Relaxation rate of a birth–death process with stimulated and spontaneous emission

A count n = 0, 1, 2, … rises by one at rate b(n) = 0.25n(n − 1) + 2(n + 1) (pairwise autocatalysis + stimulated and spontaneous emission) and falls by one at rate d(n) = 0.05n(n − 1)(n − 2) + 12 min(n, 4) (three-body loss + service). Bound the generator's gap Δ, with no cut-off on n.

Bounds are rounded outwards (lower ones down, upper ones up), and the constant B in Hardy's inequality is rounded up. Percentages come from the printed bounds.

For any observable f, the differences f(n+1) − f(n) decay under a tridiagonal matrix whose row n is −d(n), a(n) = b(n) + d(n+1), −b(n+1). Constants drop out, so its lowest level is Δ. A positive trial vector with successive ratios v(n) gives Chen's Barta-type bound Δ ≥ inf κ(n), κ = a(n) − d(n)/v(n−1) − b(n+1)v(n).
With v = 1, κ = 0.15n² − 0.65n − 2 for n ≥ 4, and runs 10, 9.5, 9.3, 9.4, −2.2, −1.5, −0.5, …. Its least value is at n = 4, and gives no bound.
With v = 7/5, κ = (2n³ + n² − 213n + 1416)/140 for n ≥ 4, and runs 8.4, 723/70, 173/14, 102/7, 177/35, 313/70, 303/70, 33/7, 40/7, …. Its least value is at n = 6, so Δ ≥ 303/70.

From π(n+1)/π(n) = b(n)/d(n+1), the equilibrium π runs 0.833, 0.139, 0.023, 0.0041, …, with median 0. Hardy's inequality gives Δ ≥ 1/(4B), where B is the largest product of a tail's probability and the resistance Σ1/(πb) between it and the median. From the unrounded π, the largest is 0.167 × 0.600 for n ≥ 1. So Δ ≥ 1/(4 × 0.101) ≥ 2.47.

To force κ ≥ x, take p(n) = b(n+1)v(n) from the pivots p(n) = a(n) − x − b(n)d(n)/p(n−1):
n | b | d | a | p at x = 9.3, rounded down | at 9.4, up
0 | 2 | 0 | 14 | 4.7 | 4.6
1 | 4 | 12 | 28 | 8.48 | 8.17
2 | 6.5 | 24 | 42.8 | 15.1 | 14.4
3 | 9.5 | 36.3 | 58.7 | 26.5 | 25.4
4 | 13 | 49.2 | 64 | 30.5 | 29.5
5 | 17 | 51 | 71 | 33.2 | 32.3
6 | 21.5 | 54 | 80 | 35.7 | 34.7
7 | 26.5 | 58.5 | 91.3 | 38.5 | 37.3
8 | 32 | 64.8 | 105.2 | 42 | 40.3
9 | 38 | 73.2 | 122 | 46.4 | 43.6
10 | 44.5 | 84 | 142 | 52.1 | 46.9
11 | 51.5 | 97.5 | 165.5 | 59.8 | 49.1
12 | 59 | 114 | 192.8 | – | 46.5
13 | 67 | 133.8 | 224.2 | – | 22.1
14 | 75.5 | 157.2 | 260 | – | −286
As p(11) ≥ b(12), continue with v = 1. Then κ(12 + j) − 9.3 ≥ 0.15j² + 2.95j + 2.5 ≥ 0, so Δ ≥ 9.3. The pivot −286 shows that a finite block has a level at or below 9.4, so Δ ≤ 9.4.

The same two tests, with x optimized:
pivots kept | tail v | Δ ≥ | Δ ≤ | width over the best upper bound | seconds
3 | 10/7 | 4.34 | 10.29 | 64% | 0.04
6 | 10/7 | 4.34 | 9.77 | 58% | 0.04
9 | 9/7 | 7.85 | 9.60 | 19% | 0.04
11 | 51/50 | 9.316 | 9.49 | 1.9% | 0.04
14 | 1 | 9.3416 | 9.378 | 0.39% | 0.04
17 | 1 | 9.34894 | 9.3518 | 0.031% | 0.05
20 | 1 | 9.34947 | 9.34959 | 0.0013% | 0.04

So 9.34947 ≤ Δ ≤ 9.34959, a width of 0.0013% of the upper bound. Hardy reaches 26% of that bound, and v = 7/5 reaches 46%. The test function n has ⟨b⟩/Var n ≈ 2.43/0.250, about 1.04 times that bound (uncertified).